The mixture A₄B₃C in a three-dimensional trap, with Coulomb forces

Four bosons A of mass 4, three bosons B of mass 4 and one particle C of mass 3 move in ℝ³, each with p²/2m + ½mx² (ħ = ω = 1). A pair at distance r has V = 0.25/r for AA, V = 0.75/r for AB, V = 0.5/r for AC, V = 2.25/r for BB and V = 1.5/r for BC. E is the ground-state energy.

Bounds, including those on the pairs' levels, are rounded outwards (lower ones down, upper ones up). The gap and its percentage come from the printed numbers.

The total mass is 16 + 12 + 3 = 31. Post's identity makes H − 3/2 a sum of pair terms ½wp² + ½kr² + V, with k = mm′/31 and w = (m + m′)²/(31mm′). Bazley's projection certifies their levels.
pair | number | k | w | √(wk) | first order | level ≥
AA | 6 | 16/31 | 4/31 | 0.25806 | 0.3871 + 0.3989 | 0.7277
AB | 12 | 16/31 | 4/31 | 0.25806 | 0.3871 + 1.1968 | 1.2276
AC | 4 | 12/31 | 49/372 | 0.2258 | 0.3387 + 0.7387 | 0.8968
BB | 3 | 16/31 | 4/31 | 0.25806 | 0.3871 + 3.5905 | 2.2944
BC | 3 | 12/31 | 49/372 | 0.2258 | 0.3387 + 2.2161 | 1.6335
So E ≥ 1.5 + 6 × 0.7277 + 12 × 1.2276 + 4 × 0.8968 + 3 × 2.2944 + 3 × 1.6335 = 35.9683.

The internal kinetic energy of A₄ and B₃ can be reshared, since any normalized mix of pᵢ − P/N, pⱼ − P′/N′ and two species' relative momentum is conjugate to r, with P and P′ their total momenta. A share s from N bosons of total mass M gives like pairs w = 4s/M, and n unlike pairs √w = Σ√(s(N − 1)²/Mn) + √((M + M′)²/31MM′n). A gives 0.59 (was 16/31) to AA, 0.32 (was 12/31) to AB and 0.09 (was 3/31) to AC; B gives 0.55 (was 16/31) to AB, 0.36 (was 12/31) to BB and 0.09 (was 3/31) to BC (1.0 s to optimize).
pair | w, rounded down | √(wk) | first order | level ≥
AA | 0.59 × 1/4 ≥ 0.14750 | 0.2759 | 0.4139 + 0.3858 | 0.7475
AB | [√(0.32 × 3/64) + √(0.55 × 1/36) + √(49/4464)]² ≥ 0.12309 | 0.25205 | 0.3781 + 1.2110 | 1.2219
AC | [√(0.09 × 9/64) + √(361/5952)]² ≥ 0.12872 | 0.2232 | 0.3348 + 0.7430 | 0.8942
BB | 0.36 × 1/3 ≥ 0.12000 | 0.24887 | 0.3733 + 3.6562 | 2.2861
BC | [√(0.09 × 1/9) + √(25/372)]² ≥ 0.12905 | 0.2235 | 0.3353 + 2.2275 | 1.6314
Now E ≥ 1.5 + 6 × 0.7475 + 12 × 1.2219 + 4 × 0.8942 + 3 × 2.2861 + 3 × 1.6314 = 35.9771.

From above take exp(−½Σar²), with a = 0.37 for AA, 0.26 for AB, 0.23 for AC, −0.022 for BB and 0.032 for BC. A pair has ⟨r²⟩ = (3/2)R and ⟨1/r⟩ = 2/√(πR), where R is its resistance in a network of conductances a. Modes within A have stiffness 4 × 0.37 + 3 × 0.26 + 1 × 0.23 = 2.49 and within B have stiffness 4 × 0.26 − 3 × 0.022 + 1 × 0.032 = 1.006. Energies are rounded up.
pair | R | (3/4)a(1/m + 1/m′) | (3/4)kR | ⟨V⟩ | all such pairs
AA | 2/2.49 ≈ 0.8032 | 0.1388 | 0.3110 | 0.3148 | 4.5876
AB | (3/4)/2.49 + (2/3)/1.006 + 1/3.207 ≈ 1.2757 | 0.0975 | 0.4939 | 0.7493 | 16.0884
AC | (3/4)/2.49 + 1/1.01313 ≈ 1.28824 | 0.1007 | 0.3741 | 0.4971 | 3.8876
BB | 2/1.006 ≈ 1.988 | −0.0082 | 0.7696 | 1.8007 | 7.6863
BC | (2/3)/1.006 + 1/0.8065 ≈ 1.9026 | 0.0140 | 0.5524 | 1.2271 | 5.3805
With the centre of mass, E ≤ 39.1304.

So 35.9771 ≤ E ≤ 39.1304. The gap 3.1533 is 14% of the trial state's Σ|⟨V⟩| = 22.0, and resharing gained little. Gaussians of the unrounded widths overshoot the reshared levels by totals of 0.0962 for AA, 1.1240 for AB, 0.2077 for AC, 0.9884 for BB and 0.5969 for BC, leaving 0.1401 for the trial state's extra kinetic energy and rounding.

Scaling every V gives:
V for AB | A's share to AB | Post | reshared | upper
0.15/r | 0.33 | 18.380 | 18.395 | 18.762
3/r | 0.37 | 78.334 | 78.333 | 90.540